Bazley's bounds for two particles on a 3-sphere, with inverse-quartic repulsion

Two spin-½ fermions on the surface of a 3-sphere in ℝ⁴ have H = −½(∇₁² + ∇₂²) + V, with V = 3/r⁴ along the chord r, for unit radius. E is the lowest level of symmetry ³P°, whose states are functions of r times z₁ − z₂.

Bounds are rounded outwards (lower ones down, upper ones up); a tiny safety margin can shift even round values. Gaps come from the printed numbers.

Write the state as f(r) times the free state with orbital momenta 0 and 1. On f, H = 3/2 + K + V, and means ⟨…⟩ have the weight r⁴(4 − r²)^(1/2) on [0, 2]. Here Krᵏ = ¼k(k + 6) rᵏ − k(k + 3) rᵏ⁻², so Kr² = −10 + 4r². ⟨Krᵏ⟩ = 0 gives ⟨r⁻⁴⟩ = 1/2, ⟨r⁻²⟩ = 1/2, ⟨r²⟩ = 5/2, ⟨r⁴⟩ = 7, ⟨r⁶⟩ = 21 and ⟨r⁸⟩ = 66.

K has eigenfunctions f₀ = 1 and f₁ = 1 − (2/5)r², at 0 and 4, and ⟨f₁²⟩ = ⟨1 − (4/5)r² + (4/25)r⁴⟩ = 1 − 2 + 28/25 = 3/25. If P projects on the first n, Schwarz's inequality gives Bazley's V ≥ P(PV⁻¹P)⁻¹P. K plus this smaller operator is an n × n matrix with all other levels untouched, so its levels are lower bounds. V⁻¹ = r⁴/3 needs
⟨f₀|r⁴|f₀⟩ = ⟨r⁴⟩ = 7
⟨f₀|r⁴|f₁⟩ = ⟨r⁴ − (2/5)r⁶⟩ = 7 − 42/5 = −7/5
⟨f₁|r⁴|f₁⟩ = ⟨r⁴ − (4/5)r⁶ + (4/25)r⁸⟩ = 7 − 84/5 + 264/25 = 19/25.
Normalized, V⁻¹ ≈ [[2.333, −1.347], [−1.347, 2.111]], which is inverted before rounding.
n = 1 gives the level 3/7 ≈ 0.429 < 4, so E − 3/2 ≥ 0.428.
For n = 2, inverting and adding K gives [[0.679, 0.433], [0.433, 4.750]], with lowest eigenvalue 2.7145 − √(2.0355² + 0.433²) ≈ 0.633 < 10, so E − 3/2 ≥ 0.633.

From above, ⟨1/r⁴ − (2/5)/r²⟩ = 1/2 − 1/5 = 3/10 and ⟨1/r⁴ − (4/5)/r² + 4/25⟩ = 1/2 − 2/5 + 4/25 = 13/50 give the Ritz matrix [[1.500, 2.598], [2.598, 10.500]], with lowest eigenvalue 6 − √(4.5² + 2.598²) ≈ 0.804. Here are the bounds on E − 3/2, with gaps relative to V's shift of this level, about 0.732.
n | lower | upper | gap
1 | 0.428 | 1.501 | 147%
2 | 0.633 | 0.804 | 23%
4 | 0.723 | 0.734 | 1.5%
8 | 0.73160 | 0.73199 | 0.053%
16 | 0.7316599 | 0.7316656 | 0.00078%
32 | 0.731664736 | 0.731664751 | 2.0×10⁻⁶%
Altogether 2.231664736 ≤ E ≤ 2.231664751.